The dipole moment μ_z of carbonyl fluoride from density matrices under an energy cap

Carbonyl fluoride, F₂CO, is planar (yz), with C–O in that order along the twofold axis z. It has C–F = 1.32 Å, C–O = 1.17 Å and ∠FCO = 126°. Ĥ is the Coulomb Hamiltonian of 8 electrons (24 more are frozen) in 8 orbitals: 8a₁² 4b₂² 2b₁² 5b₂² of Hartree–Fock (RHF) in cc-pVDZ, and the 4 virtual combinations closest to the STO-3G space. Its rounded integrals define a finite-basis problem, not the continuum one. Energies are in mEh, with totals counted from E(RHF) = −311.633 Eh. The Fock levels are 8a₁ −700 (55% on O), 4b₂ −695 (99% on F), 2b₁ −573 (65% on O), 5b₂ −553 (82% on O), 3b₁ 213 (61% on C), 9a₁ 426 (57% on C), 6b₂ 564 (63% on C) and 10a₁ 913 (57% on C). Percentages are uncertified weights of orbitals on sets of like atoms and, below, of vectors in excitations i → a of the RHF determinant (only the largest are listed).

ψ is the lowest of 480 ¹A₁ states (in C₂v), and A is the dipole moment μ_z, Σqz over all charges q, about the centre of nuclear charge (in D). Operators are projected on these states. Enclose ⟨A⟩ in ψ by semidefinite programs over the 337 elements of the one- and two-electron density matrices, given the electron number N, the spin S and an upper bound U on the energy. Bounds are rounded outwards. Widths are taken from the printed bounds; other table entries, intermediate steps and diagnostics use unrounded values.

The one-electron matrix of A has the rounded eigenvalues −5.68, −5.58, −4.87, −1.16, −0.03, 0.13, 1.87, 2.86, and the frozen electrons add 15.66. Filling the unrounded ones from either end with 4 pairs gives A₋ = −19 ≤ A ≤ A₊ = 25.4. Shell by shell, RHF gives 15.658 (frozen electrons) − 2×2.704 (8a₁) + 2×2.792 (4b₂) − 2×3.787 (2b₁) − 2×4.655 (5b₂) ≈ −1.05. Every state has ⟨O†O⟩ ≥ 0 for O ~ aa (D), a†a† (Q) and a†a (G), and ⟨O†O + OO†⟩ ≥ 0 for aaa (T1) and a†aa (T2). For O ~ a†a that keep its spin and spatial symmetry, the eigenstate ψ also obeys 7 Brillouin equations ⟨[Ĥ, O]⟩ = 0 (B) and, being the lowest, stability, ⟨[O†, [Ĥ, O]]⟩ ≥ 0 (St). So ⟨A⟩ lies between the extremes of A over all density matrices that pass these tests and have ⟨Ĥ⟩ ≤ U; no gap is needed. With U = −50.55, from full CI, verified dual solutions give these intervals, whose widths are in units of 0.367, the distance from RHF's −1.049 to the uncertified true −0.682:
conditions | largest block | seconds | energy ≥ | ⟨A⟩ | width
D and occupations ≤ 2 | 15 | 0.19 | −2548 | [−11.4, 15.6] | 74
DQ | 15 | 0.24 | −264 | [−3.6, 5.3] | 24
DQG | 22 | 0.68 | −53.6 | [−1.2, −0.1] | 3.0
DQG + B | 22 | 0.60 | −53.6 | [−0.79, −0.52] | 0.74
DQG + T1 + T2 | 144 | 18 | −50.67 | [−0.79, −0.57] | 0.60
DQG + T1 + T2 + B | 144 | 18 | −50.67 | [−0.705, −0.656] | 0.13

B removes 75% of the DQG width. It cannot raise the energy bound, since the relaxed set is closed under orbital rotations. T1 and T2 take the distance from that bound to U from 3.05 to 0.12, for which a square-root law predicts a width of 1.1×√(0.12/3.05) ≈ 0.22; it is 0.22. Keeping occupations between 0 and 2, DQG + B gives [−0.83, −0.42] without D, [−0.82, −0.47] without Q and [−1.3, 3.9] without G.

On states of this N and S, with the squares O†O sorted by O's spin, the DQG certificates read, with rounded multipliers, A + 1.2 ⪰ 0.0888(U − Ĥ) + squares, whose mean in ψ includes 70% from singlet G, 10% from triplet G and 8.4% from singlet D; and −0.1 − A ⪰ 0.0895(U − Ĥ) + squares, whose mean in ψ includes 74% from singlet G, 8.1% from singlet D and 8.1% from triplet G. DQG's extreme one-electron density matrices (uncertified) differ most in:
element | of A | at the minimum | in ψ | at the maximum
2b₁–3b₁ | 2.67 | −0.030 | 0.029 | 0.090
5b₂–6b₂ | 2.03 | 0.003 | 0.032 | 0.062
8a₁–9a₁ | 0.99 | −0.013 | 0.003 | 0.021
8a₁–10a₁ | 1.58 | −0.028 | −0.019 | −0.008
The minimum has |⟨[Ĥ, O]⟩| = 110 for the rotation of 2b₁ into 3b₁, and a violated doublet T2 condition, led by a†(6b₂) a(10a₁) a(2b₁). The maximum has |⟨[Ĥ, O]⟩| = 120 for the rotation of 2b₁ into 3b₁, and a violated doublet T2 condition, led by a†(2b₁) a(3b₁) a(2b₁).

Looser caps give these intervals, beside the extremes over genuine states under the same cap:
cap U | all ¹A₁ states (uncertified) | DQG | DQG + B | DQG + B + St
none | – | [−19.0, 25.4] | [−12.9, 24.0] | [−7.1, 11.6]
0 (RHF) | [−2.8, 1.5] | [−2.9, 1.7] | [−1.2, 0.1] | [−1.2, 0.1]
−48.5 (CISD) | [−1.12, −0.24] | [−1.4, 0.1] | [−0.82, −0.48] | [−0.82, −0.48]
−50.55 (full CI) | [−0.710, −0.654] | [−1.2, −0.1] | [−0.79, −0.52] | [−0.79, −0.52]

Under the RHF and CISD caps, DQG + B gives a narrower interval than perfect knowledge of which density matrices belong to states would. With no cap, B and St leave 42% of DQG's interval, and B alone 83%. The RHF value, −1.0489, is first excluded by DQG + B, and DQG + T1 + T2 + B proves that correlation in this space raises ⟨A⟩ by 0.343 to 0.393 D. ⟨A⟩ is negative, as DQG is the first to prove.